Temple's bound as a function of the coupling for a linear rotor in an axial field

(a) A linear rotor has H = L² + V with V = gP and P = 2 cos θ + cos³θ, in units of its rotational constant. E₀ is its lowest energy with L_z = 2. Enclose E₀ by explicit functions of a small g ≥ 0.
(b) As in (a), with P = 4 cos θ + cos³θ.

Bounds are rounded outwards (lower ones down, upper ones up). Percentage gaps come from the rounded numbers as printed.

(a) Writing ψ = f(θ) sin²θ e^(2iϕ) turns H into −∇² + V on f, where ∇²f = f″ + 5f′ cot θ, with weight sin⁵θ, and V gains the constant 6. Put c = cos θ ∈ [−1, 1].

At g = 0, φ = 1 has energy 6 and the next level is 12. As
  P + 3 = c³ + 2c + 3 = (c + 1)[(c − 1/2)² + 11/4] ≥ 0
the next level stays at or above 12 − 3g. Averaging over the normalized measure, ⟨cⁿ⁺²⟩/⟨cⁿ⟩ = (n + 1)/(n + 7) and odd moments vanish, so ⟨c²⟩ = 1/7, ⟨c⁴⟩ = 1/21, ⟨c⁶⟩ = 5/231, ⟨c⁸⟩ = 5/429, ⟨c¹⁰⟩ = 1/143 and ⟨c¹²⟩ = 1/221. Then
  ⟨P⟩ = ⟨c³ + 2c⟩ = 0
  ⟨P²⟩ = ⟨c⁶ + 4c⁴ + 4c²⟩ = 5/231 + 4/21 + 4/7 = 181/231
so for g < 2, Temple's inequality puts E₀ between η = 6 and η − (181/231)g²/(6 − 3g).

The state f = (1 + gh)φ with h = −c³/24 − 3c/8 has ⟨h⟩ = 0 and cancels the first order, leaving (H − η)f = g²Rφ with R = Ph = −c⁶/24 − 11c⁴/24 − 3c²/4. Here
  ⟨h²⟩ = ⟨c⁶/576 + c⁴/32 + 9c²/64⟩ = 5/133056 + 1/672 + 9/448 = 719/33264
  ⟨R⟩ = ⟨−c⁶/24 − 11c⁴/24 − 3c²/4⟩ = −5/5544 − 11/504 − 3/28 = −10/77
  ⟨hR⟩ = ⟨c⁹/576 + 5c⁷/144 + 13c⁵/64 + 9c³/32⟩ = 0
  ⟨R²⟩ = ⟨c¹²/576 + 11c¹⁰/288 + 157c⁸/576 + 11c⁶/16 + 9c⁴/16⟩ = 1/127296 + 1/3744 + 785/247104 + 5/336 + 3/112 = 47383/1050192
So the squared norm is N = 1 + 719g²/33264, and the form of H − η is q = −10g²/77. With Δ = 6 − 3g, Temple's inequality reads (Δq − g⁴⟨R²⟩)/(ΔN − q) ≤ E₀ − η ≤ q/N while ΔN > q, that is
  (−60g²/77 + 30g³/77 − 47383g⁴/1050192)/(6 − 3g + 1439g²/5544 − 719g³/11088) ≤ E₀ − η ≤ (−10g²/77)/(1 + 719g²/33264)
Both sides start with the second-order term −10g²/77.

At three couplings, the last bounds on E₀ and their gap as a share of the second-order term are
g | lower | upper | numerical (uncertified) | size of that term | gap
1/5 | 5.9948013 | 5.9948097 | 5.9948065 | 0.00519 | 0.16%
1/2 | 5.96731 | 5.96771 | 5.96758 | 0.0325 | 1.2%
1 | 5.8639 | 5.8729 | 5.8709 | 0.130 | 6.9%

(b) At g = 0, φ = 1 has energy 6 and the next level is 12. As
  P + 5 = c³ + 4c + 5 = (c + 1)[(c − 1/2)² + 19/4] ≥ 0
the next level stays at or above 12 − 5g. Averaging over the normalized measure, ⟨cⁿ⁺²⟩/⟨cⁿ⟩ = (n + 1)/(n + 7) and odd moments vanish, so ⟨c²⟩ = 1/7, ⟨c⁴⟩ = 1/21, ⟨c⁶⟩ = 5/231, ⟨c⁸⟩ = 5/429, ⟨c¹⁰⟩ = 1/143 and ⟨c¹²⟩ = 1/221. Then
  ⟨P⟩ = ⟨c³ + 4c⟩ = 0
  ⟨P²⟩ = ⟨c⁶ + 8c⁴ + 16c²⟩ = 5/231 + 8/21 + 16/7 = 207/77
so for g < 6/5, Temple's inequality puts E₀ between η = 6 and η − (207/77)g²/(6 − 5g).

The state f = (1 + gh)φ with h = −c³/24 − 17c/24 has ⟨h⟩ = 0 and cancels the first order, leaving (H − η)f = g²Rφ with R = Ph = −c⁶/24 − 7c⁴/8 − 17c²/6. Here
  ⟨h²⟩ = ⟨c⁶/576 + 17c⁴/288 + 289c²/576⟩ = 5/133056 + 17/6048 + 289/4032 = 2479/33264
  ⟨R⟩ = ⟨−c⁶/24 − 7c⁴/8 − 17c²/6⟩ = −5/5544 − 1/24 − 17/42 = −310/693
  ⟨hR⟩ = ⟨c⁹/576 + 19c⁷/288 + 425c⁵/576 + 289c³/144⟩ = 0
  ⟨R²⟩ = ⟨c¹²/576 + 7c¹⁰/96 + 577c⁸/576 + 119c⁶/24 + 289c⁴/36⟩ = 1/127296 + 7/13728 + 2885/247104 + 85/792 + 289/756 = 283757/565488
So the squared norm is N = 1 + 2479g²/33264, and the form of H − η is q = −310g²/693. With Δ = 6 − 5g, Temple's inequality reads (Δq − g⁴⟨R²⟩)/(ΔN − q) ≤ E₀ − η ≤ q/N while ΔN > q, that is
  (−620g²/231 + 1550g³/693 − 283757g⁴/565488)/(6 − 5g + 551g²/616 − 12395g³/33264) ≤ E₀ − η ≤ (−310g²/693)/(1 + 2479g²/33264)
Both sides start with the second-order term −310g²/693.

At three couplings, the last bounds on E₀ and their gap as a share of the second-order term are
g | lower | upper | numerical (uncertified) | size of that term | gap
1/9 | 5.9944740 | 5.9944825 | 5.9944792 | 0.00552 | 0.15%
1/3 | 5.94985 | 5.95071 | 5.95044 | 0.0497 | 1.7%
1/2 | 5.8850 | 5.8903 | 5.8889 | 0.112 | 4.7%